Cutting a C₂₀H₁₂ anion with one square and four hexagons into fragments: lower bounds in the Hubbard model

The neutral parent is C₂₀H₁₂, with the SMILES C1=CC=C2C=C3C(=CC2=C1)C1=CC2=CC=CC=C2C=C31. Its 20 carbons, numbered in that order, have one π orbital each, and the 24 bonds are 1–2–…–10, 11–12–…–20, 1–10, 4–9, 6–20, 7–11, 11–20 and 13–18. The Hamiltonian is H = −t Σ hᵢⱼ + U Σ nᵢ↑nᵢ↓, where hᵢⱼ = Σσ (c†ᵢσ cⱼσ + h.c.) hops along a bond. Here t = 1 and U = 3, so energies are in units of t.

We bound E₀, the lowest energy of this finite lattice model with 21 π electrons, using interacting pieces of at most six atoms.

Bounds are rounded outwards (lower ones down, upper ones up), unless marked “about”. Gaps and percentages come from the printed numbers.

From above, the best determinant found gives −11.378 and a matrix-product state of bond dimension 300 gives E₀ ≤ −13.752, with a hopping energy of −24.7. For a lower bound, put xᵢ = nᵢ − 1 and qᵢ = xᵢ²/2. Since Σxᵢ = 1, the on-site terms equal 3Σqᵢ + 1.5, and any multiple μ(Σxᵢ − 1) can be subtracted. If H is cut into pieces, E₀ is at least the sum of their lowest eigenvalues, each taken over all electron numbers N and spins S (Anderson's bound).

Start with the stars (an atom and its neighbours). Each term is shared equally among those of the 20 pieces that contain it. Here μ = 0.6, which leaves a constant of 2.1. Like pieces share a row.

piece | how many | N, S | energy ≥
−0.5(h₁₂ + h₂₃) + q₁ + q₂ + q₃ − 0.2(x₁ + x₂ + x₃) | 4 | 3, 1/2 | −0.911
−0.5(h₁,₁₀ + h₉,₁₀) + q₁ + q₁₀ + 0.75q₉ − 0.2(x₁ + x₁₀) − 0.15x₉ | 4 | 3, 1/2 | −0.940
−0.5(h₃₄ + h₄₅ + h₄₉) + q₃ + q₅ + 0.75(q₄ + q₉) − 0.2(x₃ + x₅) − 0.15(x₄ + x₉) | 4 | 4, 1 | −1.244
−0.5(h₄₅ + h₅₆) + 0.75(q₄ + q₆) + q₅ − 0.15(x₄ + x₆) − 0.2x₅ | 4 | 3, 1/2 | −0.968
−0.5(h₅₆ + h₆₇ + h₆,₂₀) + q₅ + 0.75(q₆ + q₇ + q₂₀) − 0.2x₅ − 0.15(x₆ + x₇ + x₂₀) | 4 | 4, 1 | −1.267

So E₀ ≥ 2.1 − 4×0.911 − 4×0.940 − 4×1.244 − 4×0.968 − 4×1.267 = −19.220. The pieces' ground states disagree: ⟨h₃₄⟩ is 1.07 in {3, 4, 5, 9} but 1.37 in {2, 3, 4} (the symmetry-averaged trial state has 1.03), and ⟨q₆⟩ is 0.103 in {6, 7, 8, 11} but 0.202 in {5, 6, 7, 20} (the trial state has 0.165). Moving a little of a term to the piece where it contributes the higher energy raises the sum.

The next table tunes the shares, then adds a free-electron piece that spans the whole graph (its minimum is −Σ|one-electron levels|), and then lets overlapping pieces trade terms Sᵢ·Sⱼ, xᵢxⱼ and longer hops that cancel in the sum. Each entry has its own tuned μ.

pieces | how many | atoms in each | equal | tuned | free piece | trades | gap/hopping energy | seconds
bonds | 24 | 2 | −31.79 | −31.56 | −21.48 | −21.48 | 31% | 2.0
stars | 20 | 3–4 | −19.04 | −17.32 | −17.28 | −17.02 | 13% | 2.6
connected triples | 36 | 3 | −21.48 | −20.39 | −18.58 | −18.19 | 18% | 3.6
squares and hexagons | 5 | 4–6 | −17.66 | −17.17 | −16.78 | −16.51 | 11% | 9.9
connected sets of four | 59 | 4 | −21.03 | −17.02 | −16.97 | −16.28 | 10% | 25
bonds with all their neighbours | 24 | 4–6 | −18.75 | −16.51 | −16.49 | −15.46 | 6.9% | 41

For the bonds with all their neighbours, the three steps remove 45%, 0.4% and 21% of the equal shares' gap. The connected sets of four end above the squares and hexagons, although the latter have up to six atoms. Without the free piece, the tuned bonds do worse than simply dropping U, which gives about −27.46.

Here is a whole certificate on the bonds with all their neighbours, with the shares from the column “tuned” rounded. Here μ = 0.6, which leaves a constant of 2.1. Six pieces are left with no terms. Copies are images under the symmetries of H. A piece's slack is its mean in the symmetry-averaged trial state less its bound.

piece | copies | N, S | energy ≥ | slack
−0.2h₁₂ − 0.6h₂₃ − 0.3h₃₄ + 0.2q₁ + 1.25q₂ + 1.75q₃ + 0.1q₄ − 0.1(x₁ + x₄) − 0.2x₂ − 0.25x₃ | 4 | 5, 1/2 | −0.925 | 0.143
−0.6h₁₂ − 0.35(h₁,₁₀ + h₂₃) + 1.5(q₁ + q₂) + 0.4(q₃ + q₁₀) − 0.25(x₁ + x₂) − 0.2(x₃ + x₁₀) | 2 | 4, 0 | −1.086 | 0.112
−0.05(h₁,₁₀ + h₄₉) − 0.1h₈₉ − 0.15h₉,₁₀ + 0.05(q₁ + q₈) + 0.35(q₉ + q₁₀) − 0.05(x₁ + x₉ + x₁₀) | 4 | 5, 1/2 | −0.287 | 0.051
−0.55h₃₄ − 0.9h₄₅ − 0.45h₄₉ − 0.4h₅₆ + 0.5q₃ + 2.4q₄ + 2.25q₅ + 0.15(q₆ + q₉) − 0.1x₃ − 0.4(x₄ + x₅) − 0.2x₆ − 0.05x₉ | 4 | 6, 0 | −1.799 | 0.284
−0.3(h₅₆ + h₇₈) − 0.45h₆₇ − 0.25(h₆,₂₀ + h₇,₁₁) − 0.05h₁₁,₂₀ + 0.35(q₅ + q₈) + 1.25(q₆ + q₇) + 0.15(q₁₁ + q₂₀) − 0.1(x₅ + x₈) − 0.15(x₆ + x₇) − 0.05(x₁₁ + x₂₀) | 2 | 7, 1/2 | −1.151 | 0.200
−0.3(h₅₆ + h₁₉,₂₀) − 0.25(h₆₇ + h₁₁,₂₀) − 0.45h₆,₂₀ − 0.05h₇,₁₁ + 0.35(q₅ + q₁₉) + 1.3(q₆ + q₂₀) + 0.15(q₇ + q₁₁) − 0.1(x₅ + x₁₉) − 0.15(x₆ + x₂₀) − 0.05(x₇ + x₁₁) | 2 | 7, 1/2 | −1.134 | 0.200

So E₀ ≥ 2.1 − 4×0.925 − 2×1.086 − 4×0.287 − 4×1.799 − 2×1.151 − 2×1.134 = −16.686. The slacks of all copies add up to 2.936, which is this certificate's gap up to rounding, and 39% of that lies in the piece on {3, 4, 5, 6, 9} and its images. The best entry in the table of all the cuts gives −15.46 ≤ E₀ ≤ −13.752.